Lowest level of an octomino with free and hard walls

· A B C
· D E ·
F G H ·

In the union of these 8 unit squares, a particle has the energy ∫|∇ψ|² + ∮αψ², so that ∂ψ/∂n + αψ = 0 on the boundary. Here α = ∞ (hard, ψ = 0) along the left of F and the bottom of C; and α = 0 (free, or Neumann) on every other wall. Bound the lowest eigenvalue λ, in the continuum. Which shared edges matter most to the lower bound?

Bounds are rounded outwards (lower ones down, upper ones up). Gaps and losses come from the printed bounds.

Along a straight run of squares, the energy per unit probability is at least the lowest level of an interval with the same length and end coefficients.

direction | runs | length | α at the ends | level ≥
along x | ABC | 3 | 0, 0 | 0
along x | DE | 2 | 0, 0 | 0
along x | FGH | 3 | 0, ∞ | 0.274
along y | ADG, BEH | 3 | 0, 0 | 0
along y | C | 1 | 0, ∞ | 2.467
along y | F | 1 | 0, 0 | 0

No square's two runs are cheaper than A's, so slicing gives only λ ≥ 0.

From above, try a piecewise bilinear ψ with these corner values:

 · 14 10  5  2
 · 14 12  0  0
 0 11 13 14  ·
 0  9 15 16  ·

Summed over A to H, ∫|∇ψ|² = (64 + 496 + 96 + 22 + 688 + 610 + 112 + 30)/6 = 353 and ∫ψ² = (5656 + 1876 + 156 + 5632 + 3724 + 1204 + 5236 + 7584)/36 = 863. So λ ≤ 353/863 ≤ 0.4091.

Hersch's method gives each shared edge its own number p, and adds p∫ψ² over that edge to the energy on one side and −p∫ψ² on the other, which changes nothing in total. Each square then separates into intervals with these Robin coefficients at their ends (α at walls), and λ is at least the lowest square's level. The table gives each interval's two coefficients and its ground state, with rounded constants and coordinates measured within the square, and adds up the exact levels, each rounded down.

square | x ends: ground state | y ends: ground state | level ≥
A | (0, 0.22): cos(0.453x) | (0.01, 0): cos(0.0998(1−y)) | 0.204 + 0.009 = 0.213
B | (−0.22, 1.35): sin(0.773(1−x) + 0.52) | (−0.34, 0): cosh(0.618(1−y)) | 0.598 − 0.383 = 0.215
C | (−1.35, 0): cosh(1.49(1−x)) | (∞, 0): sin(πy/2) | −2.231 + 2.467 = 0.236
D | (0, 0.02): cos(0.141x) | (0.23, −0.01): cos(0.450y − 0.47) | 0.019 + 0.202 = 0.221
E | (−0.02, 0): cosh(0.142(1−x)) | (−0.06, 0.34): cos(0.487y + 0.12) | −0.021 + 0.237 = 0.216
F | (∞, −0.92): sin(0.486x) | (0, 0): 1 | 0.236
G | (0.92, −0.17): cos(0.687x − 0.93) | (0, −0.23): cosh(0.499y) | 0.471 − 0.249 = 0.222
H | (0.17, 0): cos(0.401(1−x)) | (0, 0.06): cos(0.243y) | 0.160 + 0.058 = 0.218

Hence λ ≥ 0.213, set by A. Subdividing tightens this. Each row below uses the optimal p on its grid for the lower bound, and Rayleigh–Ritz with piecewise biquadratic functions for the upper one. Graded parts grow as 1:3:5:… from both ends.

parts per side | numbers p | functions | lower | upper | gap/upper | time
1 | 9 | 41 | 0.219 | 0.337 | 35% | 5 ms
2 equal | 50 | 147 | 0.243 | 0.321 | 24% | 10 ms
4 graded | 228 | 551 | 0.269 | 0.304 | 12% | 20 ms
8 graded | 968 | 2127 | 0.282 | 0.298 | 5.4% | 70 ms
16 graded | 3984 | 8351 | 0.2891 | 0.2954 | 2.1% | 0.3 s

The undivided squares give 0.2194 with optimal p. Here one edge at a time is held at p = 0, a plain Neumann cut, and the others are re-optimized.

edge | size of its best p | λ ≥ | loss
B–C | 1.36 | 0.0892 | 0.1302
F–G | 0.93 | 0.1067 | 0.1127
B–E | 0.33 | 0.1910 | 0.0284
A–B | 0.23 | 0.1987 | 0.0207
D–G | 0.23 | 0.2033 | 0.0161
G–H | 0.18 | 0.2049 | 0.0145
E–H | 0.05 | 0.2178 | 0.0016
D–E | 0.02 | 0.2193 | 0.0001
A–D | 0.01 | 0.2194 | <0.0001